Ground-state conditions that use the Hamiltonian: 7 electrons in 7 orbitals of the cyclohexadienyl radical with its C4–H10 bond stretched to 1.90 Å

The cyclohexadienyl radical (C₆H₇, SMILES C1=C[CH]C=CC1, with its heavy atoms numbered from the left), with its C4–H10 bond stretched from 1.08 to 1.90 Å. Bond lengths in Å: C3–C4 1.40; C4–C5 1.36. We keep 7 electrons in 7 localized ROHF/6-31G orbitals of the doublet, and freeze the other 36. Filled in the mean field: 1 = σ(C3–C4), 2 = σ(C4–H10), 3 = π(C4–C5). Half filled: 4 = p(C1) − p(C3) + p(C5). Empty: 5 = π*(C4–C5), 6 = σ*(C4–H10), 7 = σ*(C3–C4).

H = Σ h_pq E_pq + ½ Σ (pq|rs)(E_pq E_rs − δ_qr E_ps), where E_pq = a_p†a_q + b_p†b_q, and a and b annihilate up and down electrons. Our bounds are for this finite model, defined by these rounded integrals, with h_pq = h_qp, (pq|rs) = (qp|rs) = (rs|pq) and all others zero. Repulsion integrals under 15 were replaced by their mean field. All energies are in millihartree.
h11 = −3385, h22 = −2380, h33 = −2495, h44 = −1905, h55 = −2179, h66 = −2263, h77 = −2209, h12 = −73, h16 = −30, h17 = 189, h26 = −475, h27 = 49, h34 = 103, h35 = −390, h45 = −61, h67 = 38
(11|11) = 734, (11|22) = 337, (11|33) = 412, (11|44) = 364, (11|55) = 428, (11|66) = 386, (11|77) = 670, (22|22) = 486, (22|33) = 305, (22|44) = 206, (22|55) = 319, (22|66) = 491, (22|77) = 335, (33|33) = 418, (33|44) = 291, (33|55) = 432, (33|66) = 338, (33|77) = 405, (44|44) = 338, (44|55) = 301, (44|66) = 220, (44|77) = 368, (55|55) = 467, (55|66) = 359, (55|77) = 430, (66|66) = 534, (66|77) = 387, (77|77) = 663
(12|12) = 16, (13|13) = 34, (14|14) = 21, (15|15) = 23, (16|16) = 22, (17|17) = 150, (25|25) = 15, (26|26) = 165, (27|27) = 15, (34|34) = 57, (35|35) = 112, (37|37) = 16, (45|45) = 58, (47|47) = 16, (56|56) = 17, (57|57) = 27, (67|67) = 22
(11|16) = −21, (11|26) = 125, (11|27) = −34, (11|34) = −61, (11|35) = 99, (11|45) = 48, (22|12) = 22, (22|16) = 26, (22|17) = −60, (22|35) = 79, (33|17) = −55, (33|26) = 97, (33|34) = 33, (33|35) = 42, (33|45) = −30, (33|67) = 16, (44|17) = 50, (44|26) = 47, (44|34) = −33, (44|35) = −15, (44|45) = 33, (55|17) = −66, (55|26) = 110, (55|34) = 37, (55|35) = 42, (55|45) = −36, (55|67) = 15, (66|12) = 20, (66|16) = 22, (66|17) = −83, (66|26) = 18, (66|35) = 97, (77|16) = −19, (77|26) = 127, (77|27) = −28, (77|34) = −57, (77|35) = 92, (77|45) = 55
(12|16) = 18, (12|17) = −18, (13|14) = −20, (13|15) = 20, (13|57) = −28, (14|47) = 17, (14|57) = 15, (15|37) = −18, (15|57) = −18, (16|67) = −17, (17|26) = −43, (17|34) = −37, (17|35) = −58, (17|45) = 39, (25|56) = 15, (26|35) = 46, (27|67) = 15, (34|35) = −26, (34|45) = −54, (35|45) = 28

We want to raise a lower bound on the energy E of the lowest doublet by using that it is an eigenstate, and not just any state. The variational 2-RDM (two-electron reduced density matrix) lower bound, or bootstrap, is a semidefinite program. Its unknowns are the one- and two-body moments (expectation values), and it minimizes ⟨H⟩ under conditions that the true state meets. The moments that it finds, the minimizer, need not be those of any state. They can be taken real, and averaged over spin rotations and the changes of orbitals' signs that leave H unchanged. For an open shell, averaging over rotations makes the program smaller but the bound weaker. They obey the sum rules ⟨N⟩ = 7, ⟨E_pq N⟩ = 7⟨E_pq⟩ and ⟨S²⟩ = ¾. The usual conditions are ⟨O†O⟩ ≥ 0 for every O that removes two electrons (the P condition), adds two (Q) or moves one (G), and each splits into a singlet and a triplet block by the spin of O. We first tried the removal and attachment conditions below on top of P, Q and G, with thresholds just under the exact ones, but together they closed under 1% of the gap. So, to give them more to do, we start with Q alone. At each step we try further conditions, going on to larger ones, up to a limit, if none gains much. We shortlist them by their results, and from that list keep the cheapest that gains at least nine tenths as much as the best.

For orbital 1, say, α1 = a1†a1, β1 = b1†b1, α1′ = 1 − α1, n1 = E11, m1 = 2 − n1, q1 = n1 − 1, S1 is its spin, and z1, s1 and d1 project on zero, single and double occupation. A configuration lists the number of electrons in each orbital. The upper bound comes from a trial state, here the lowest doublet eigenvector, at −11123.146. Its main configurations, with their weights rounded down, are 2221000 87.6%, 2021020 5.0%, 2211100 3.0%, 2201200 1.6%, 2212000 0.40%, 0221002 0.33%. Numbers are computed in floating point unless they are called proved. Proved bounds are rounded outwards. Unproved energies and gains can be off by 1 in their last digit, as we round them so that they add up. Working uses the printed numbers, an expectation value given without working uses the unrounded moments, and a 0 may be a small number rounded.

Erdahl's T1 condition is ⟨O†O + OO†⟩ ≥ 0 for any sum O of products of three annihilators. The three-body terms cancel.
If O takes the state into sectors whose energies are all at least E + Δ, then ⟨O†[H, O]⟩ ≥ Δ⟨O†O⟩. With O a combination of single annihilators (removal) or creators (attachment), this is a matrix condition on the two-body moments, as in the extended Koopmans theorem.

We need proved thresholds Δ. The trial state proves E ≤ −11123.145, and P, Q, G and all of T1 prove these bounds on the neighbouring sectors, all rounded outwards.
Removing an electron gives a singlet, at least −10875.285, or a triplet, at least −10780.626. So removal energies are at least −10875.285 − (−11123.145) ≥ 247.
Adding an electron gives a singlet, at least −11049.189, or a triplet, at least −10930.668. So attachment energies are at least −11049.189 − (−11123.145) ≥ 73.

Step 1. Q alone gives −13412.501, which leaves a gap of 2289.355. We show a few of the moments, rounded, in units of 10⁻³. We mostly pick ones that differ a lot from the trial state's, or that a test below depends on.
moment | meaning | trial state | minimizer
d7 | σ*(C3–C4) doubly occupied | 4 | −2441
n7 | electrons in σ*(C3–C4) | 15 | −1449
n5n7 | electrons in π*(C4–C5) times electrons in σ*(C3–C4) | 5 | 3571
S5·S7 | spin correlation of π*(C4–C5) and σ*(C3–C4) | −2 | 2431
S6·S7 | spin correlation of σ*(C4–H10) and σ*(C3–C4) | 0 | −3936
E62 | an electron from σ(C4–H10) to σ*(C4–H10) | 18 | 539
E53n6 | an electron from π(C4–C5) to π*(C4–C5), times electrons in σ*(C4–H10) | −6 | 1320
Against the trial state, the minimizer changes the terms of H that move no electrons by −1259.63. Among the others, it saves most on moving an electron from σ(C4–H10) to σ*(C4–H10) (−369.59), then an electron from orbital 4 to π*(C4–C5) (−326.99), then an electron from π(C4–C5) to orbital 4 (−161.75).

The largest Δ at which each condition holds in the trial state is 281 for removal and 106 for attachment, and in the minimizer 50 and 224. That leaves out the eigenvectors of the right-hand side's matrix with eigenvalues under 0.0001.

At each step we search separately for broken removal and attachment inequalities, and reserve up to two numbered tests for them in this step, and up to one in each later step, even if other kinds of test promise more. To find the other numbered tests, we scan thousands of simple inequalities at the minimizer, and pick a few that it breaks, favouring short ones with a large estimated gain.

(1) This tests the energy of removing an electron from π(C4–C5), orbital 4 and π*(C4–C5), with O = b3 + b4 + 2 b5. We write out the commutator's largest terms, with the moments as plain numbers, and add the others last.
⟨O†[H, O]⟩ = ⟨−980 n5n7 − 1035.5 E53n7 − 924.5 E54n7 − 939.5 E53n6 − 1880 d5 − 730.5 n7 − 1471 E53n5 + …⟩ = −980(3.5707) − 1035.5(−2.6635) − 924.5(−2.9269) − 939.5(1.3201) − 1880(−0.6266) − 730.5(−1.4495) − 1471(0.6604) + (−1712.03) ≈ 277.84
⟨O†O⟩ = ⟨3/2 − ½ m3 + ½ q4 + 2 n5 + E43 + 2 E53 + 2 E54⟩ = 4.9446
With Δ = 247, ⟨O†[H, O]⟩ − Δ⟨O†O⟩ = 277.84 − 247(4.9446) ≈ −943.48, which is impossible. The trial state gives 252.21. Mixing in 943.48/1195.69 ≈ 79% of the trial state would repair it, so alone it can close at most that much of the gap.

(2) X = m1 − n7 − 1, or 1 less the electrons in σ(C3–C4) and σ*(C3–C4), takes integer values, so X² ≥ X.
⟨X⟩ = ⟨m1 − n7 − 1⟩ = 44 − (−1449) − 1000 = 493
⟨X²⟩ = ⟨1 − m1 + 3 n7 + 2 z1 + 2 d7 − 2 m1n7⟩ = 1000 − 44 + 3(−1449) + 2(8) + 2(−2441) − 2(73) = −8403
⟨½X(X − 1)⟩ = ½(−8403) − ½(493) = −4448, which is impossible. The trial state gives 1001. So alone it can close at most 4448/5449 ≈ 82% of the gap.

T2 is like T1, but for products of a creator followed by two annihilators. T2′ extends T2 by letting each of its two squares add its own single annihilators, on any of the same orbitals, to O. Three sets in braces give the orbitals for each of O's three factors.
A condition's cost is its number of Lagrange multipliers: one for an equation or inequality, and r(r + 1)/2 for each spin block with r rows, which makes 3724 for P, Q and G. Its least eigenvalue is that of its matrix at the current minimizer, in the moments' units, with a row for each distinct product of operators. Its gain is the rise in the bound when we add it and solve again.
condition | cost | least eigenvalue | gain
(1) alone | 1 | – | 95.048
(2) alone | 1 | – | 687.648
T2 on {7}†{7}{1,7} | 7 | −3167 | 976.879
attachment energies ≥ 73 | 28 | – | 0.000
removal energies ≥ 247 | 28 | – | 111.616
T2′ on {7}†{7}{1,5} | 58 | −5081 | 1034.101
triplet P | 231 | −1347 | 1305.848
singlet P | 406 | −2450 | 1328.141
singlet G | 1225 | −6273 | 2042.261
triplet G | 1225 | −3359 | 1803.851
We keep singlet G, and the gap falls to 247.094.

Step 2.
moment | meaning | trial state | minimizer
d7 | σ*(C3–C4) doubly occupied | 4 | 1000
n5 | electrons in π*(C4–C5) | 82 | 929
n7 | electrons in σ*(C3–C4) | 15 | −975
n5n6 | electrons in π*(C4–C5) times electrons in σ*(C4–H10) | 12 | 857
E43 | an electron from π(C4–C5) to orbital 4 | −89 | −371

(3) This tests the energy of removing an electron from π*(C4–C5), with O = b5.
⟨O†[H, O]⟩ = ⟨−208.25 n5n7 − 175.25 n5n6 − 150.5 n5 + 155.75 m2n5 + 188 m3n5 − 136 q4n5 − 37 E43n5 + …⟩ = −208.25(−0.8777) − 175.25(0.8574) − 150.5(0.9291) + 155.75(0.7859) + 188(0.2105) − 136(0.1643) − 37(−0.3378) + 45.83 ≈ 90.65
⟨O†O⟩ = ⟨½ n5⟩ = 0.4645
With Δ = 247, ⟨O†[H, O]⟩ − Δ⟨O†O⟩ = 90.65 − 247(0.4645) ≈ −24.08, which is impossible. The trial state gives 18.06. So alone it can close at most 24.08/42.14 ≈ 57% of the gap.

(4) An orbital that is empty or doubly occupied acts as a spin ½ (Anderson's pseudospin), which adding a pair flips. W = ¼[(n5 − 1)(n7 − 1) − (E57² + E75²)] is a product of the pseudospins of π*(C4–C5) and σ*(C3–C4). It is ¼ or −¾ if neither is singly occupied, and otherwise 0. So W ≤ ¼(1 − s5).
⟨¼(1 − s5) − W⟩ = ⟨¼ n7 + ½ d5 − ¼ n5n7 + ½ E75²⟩ = ¼(−975) + ½(−15) − ¼(−878) + ½(−227) ≈ −145, which is impossible. The trial state gives 13.4.

The stability condition is ⟨[O†, [H, O]]⟩ ≥ 0 for every combination O of the E_pq, which keeps N and S and so can't lower the energy.
To search for good orbitals for a type of condition, we estimate the gains of many choices, solve with up to three of the most promising, and list the best. Other candidates may just take the orbitals of a numbered test. In all we solve with 13 conditions, and list 10.
condition | cost | least eigenvalue | gain
(3) alone | 1 | – | 14.572
(4) alone | 1 | – | 4.006
removal energies ≥ 247 | 28 | – | 18.122
attachment energies ≥ 73 | 28 | – | 0.948
T2 on {7}†{7}{1,2,3,4,5,7} | 81 | −1684 | 201.080
T2′ on {7}†{7}{1,2,3} | 111 | −1620 | 201.080
triplet P | 231 | −526 | 208.763
singlet P | 406 | −500 | 176.876
stability condition | 1225 | – | 0.000
triplet G | 1225 | −1615 | 229.093
We keep triplet P, and the gap falls to 38.331.

Step 3.
moment | meaning | trial state | minimizer
z1 | σ(C3–C4) empty | 4 | 14
z2 | σ(C4–H10) empty | 55 | 86
S2·S4 | spin correlation of σ(C4–H10) and orbital 4 | 0 | 32
S4·S6 | spin correlation of orbital 4 and σ*(C4–H10) | 0 | 40
E53² | a pair from π(C4–C5) to π*(C4–C5) | −255 | −416

(5) The spin of orbital 4 can couple to σ(C4–H10) only while that holds one electron, and S2·S4 is −¾ in a singlet and ¼ in a triplet. So S2·S4 ≤ ¼ s2.
⟨¼ s2 − S2·S4⟩ = ¼(−40) − 32 = −42, which is impossible. The trial state gives 1.2.

(6) The spin of σ(C3–C4) can't pair fully with π(C4–C5) and σ*(C3–C4) at once. They have spin j ≤ 1, and its product with a spin ½ is at least −(j + 1)/2. So S1·(S3 + S7) ≥ −s1.
⟨s1 + S1·S3 + S1·S7⟩ = −11 + (−8) + (−14) = −33, which is impossible. The trial state gives 1.7.

We solve with 13 conditions, and list 10.
condition | cost | least eigenvalue | gain
(6) alone | 1 | – | 4.713
(5) alone | 1 | – | 2.112
T2 on {2,4}†{2}{6} | 13 | −39 | 3.783
removal energies ≥ 247 | 28 | – | 0.000
attachment energies ≥ 73 | 28 | – | 0.000
(5) for every choice of orbitals | 42 | – | 4.112
T2′ on {3}†{3,5}{4,5} | 97 | −39 | 3.762
(6) for every choice of orbitals | 105 | – | 11.081
singlet P | 406 | −113 | 12.151
triplet G | 1225 | −55 | 20.643
The last addition has cut the gain of removal energies ≥ 247 from 18.122 to 0.000. We keep triplet G, and the gap falls to 17.688.

Step 4.
moment | meaning | trial state | minimizer
m3n5 | holes in π(C4–C5) times electrons in π*(C4–C5) | 114 | 148
S2·S4 | spin correlation of σ(C4–H10) and orbital 4 | 0 | 25
S4·S5 | spin correlation of orbital 4 and π*(C4–C5) | −15 | −31
S4·S6 | spin correlation of orbital 4 and σ*(C4–H10) | 0 | 25
E53² | a pair from π(C4–C5) to π*(C4–C5) | −255 | −300
Against the trial state, the minimizer changes the terms of H that move no electrons by +19.74. Among the others, it saves most on moving a pair from π(C4–C5) to π*(C4–C5) (−5.02), then a pair from orbital 4 to π*(C4–C5) (−4.52), then two electrons from σ(C4–H10) and π(C4–C5) to π*(C4–C5) and σ*(C4–H10) (−4.38).

(7) X = α4 + α5 − α3′ takes integer values, so X(X − 1) ≥ 0.
⟨½X(X − 1)⟩ = ⟨α3′ − α3′α4 − α3′α5 + α4α5⟩ = 46 − 36 − 37 + 9 = −18, which is impossible. The trial state gives 0.5.

Braces limit O to some orbitals.
We solve with 14 conditions, and list 9.
condition | cost | least eigenvalue | gain
removal energies ≥ 247 | 28 | – | 0.000
attachment energies ≥ 73 | 28 | – | 0.000
(7) for every choice of orbitals | 35 | – | 2.332
T2 on {3,4,5}†{3,4}{4,5} | 276 | −34 | 3.827
singlet P | 406 | −71 | 4.455
T2′ on {3,4,5}†{3,4}{3,5} | 423 | −26 | 3.625
T2′ on {3,4,5}†{3,5}{3,4,5} | 510 | −26 | 4.525
T1 on {1,4,5}{3,4,5,7}{3,4,5,7} | 650 | −51 | 7.917
T1 on {1,3,4,5,7} | 875 | −51 | 8.663
We keep T1 on {1,4,5}{3,4,5,7}{3,4,5,7}, and the gap falls to 9.771.

Step 5. The unit is now 10⁻⁴.
moment | meaning | trial state | minimizer
z2 | σ(C4–H10) empty | 548 | 633
S2·S4 | spin correlation of σ(C4–H10) and orbital 4 | −2 | 135
S2·S5 | spin correlation of σ(C4–H10) and π*(C4–C5) | −1 | −46
S4·S6 | spin correlation of orbital 4 and σ*(C4–H10) | 2 | −168
E62E53 | electrons from σ(C4–H10) to σ*(C4–H10) and from π(C4–C5) to π*(C4–C5) | −1005 | −1350

(8) W = 2 S2·S6 + S2·S5 vanishes unless σ(C4–H10) has an unpaired electron. If only orbital 6 has one too, W ≥ −3/2, and if only 5 has, W ≥ −¾. If both have, W is ¾ in the quartet and −¾ ± ½√3 in the doublets. So, rounding down, W ≥ −(13/8) s2.
⟨(13/8) s2 + 2 S2·S6 + S2·S5⟩ = (13/8)(24) + 2(−29) + (−46) = −65, which is impossible. The trial state gives 7.9.

We can ask that a few orbitals have a positive reduced density matrix, with only the electron numbers and spins that the other orbitals can complete. Its higher moments are new unknowns, shared with any other condition on those orbitals. A density matrix has a row for each allowed state. Higher moments are chosen to make the least eigenvalue as large as possible, even where kept conditions share them.
We solve with 8 conditions, and list 6.
condition | cost | least eigenvalue | gain
removal energies ≥ 247 | 28 | – | 0.000
attachment energies ≥ 73 | 28 | – | 0.000
density matrix of {2,5,6} | 105 | −31 | 1.836
T2 on {2,6,7}†{2,7}{6,7} | 276 | −169 | 0.936
singlet P | 406 | −393 | 3.219
T2′ on {2,6,7}†{6,7}{1,2,6} | 981 | −174 | 1.444
We keep singlet P, and the gap falls to 6.552.

How much does the threshold matter? The least removal energy, from the sectors' lowest eigenvalues, is 249.9. We impose the removal condition with several thresholds, valid or not.
Δ | bound at the start | with our other additions
197 | −13342.816 | −11129.698
247 | −13300.885 | −11129.698
285 | −13262.300 | −11129.667
300 | −13245.265 | −11124.829
380 | −13133.007 | over 100 above the trial state
From Δ = 380 on, a result lies above the trial state's −11123.146. So a threshold that is only guessed can give a false bound.

Our five additions cost 3737. Leaving out each addition in turn would lose 139.728, 0.262, 6.009, 6.681 and 3.219. For comparison, P, Q and G leave 13.233 alone, or 0.409 with all of T2′.

For the member of the multiplet with Sz = S, which S₊ annihilates, instead of the average over rotations, P, Q and G alone would cost 10675 and leave an energy gap of 6.105.

For the conditions that we kept, the Lagrange multipliers write H as a constant plus terms with nonnegative expectation values (a sum-of-squares certificate, too long to print). Rounding them and the trial state, checking in exact arithmetic and rounding the result outwards proves −11129.698 ≤ E ≤ −11123.145.
Evaluating the certificate in the trial state shows where the remaining gap is, rounded so as to add up: 0.750 in Q, 2.349 in singlet G, 0.283 in triplet P, 1.045 in triplet G, 1.302 in T1 on {1,4,5}{3,4,5,7}{3,4,5,7} and 0.823 in singlet P.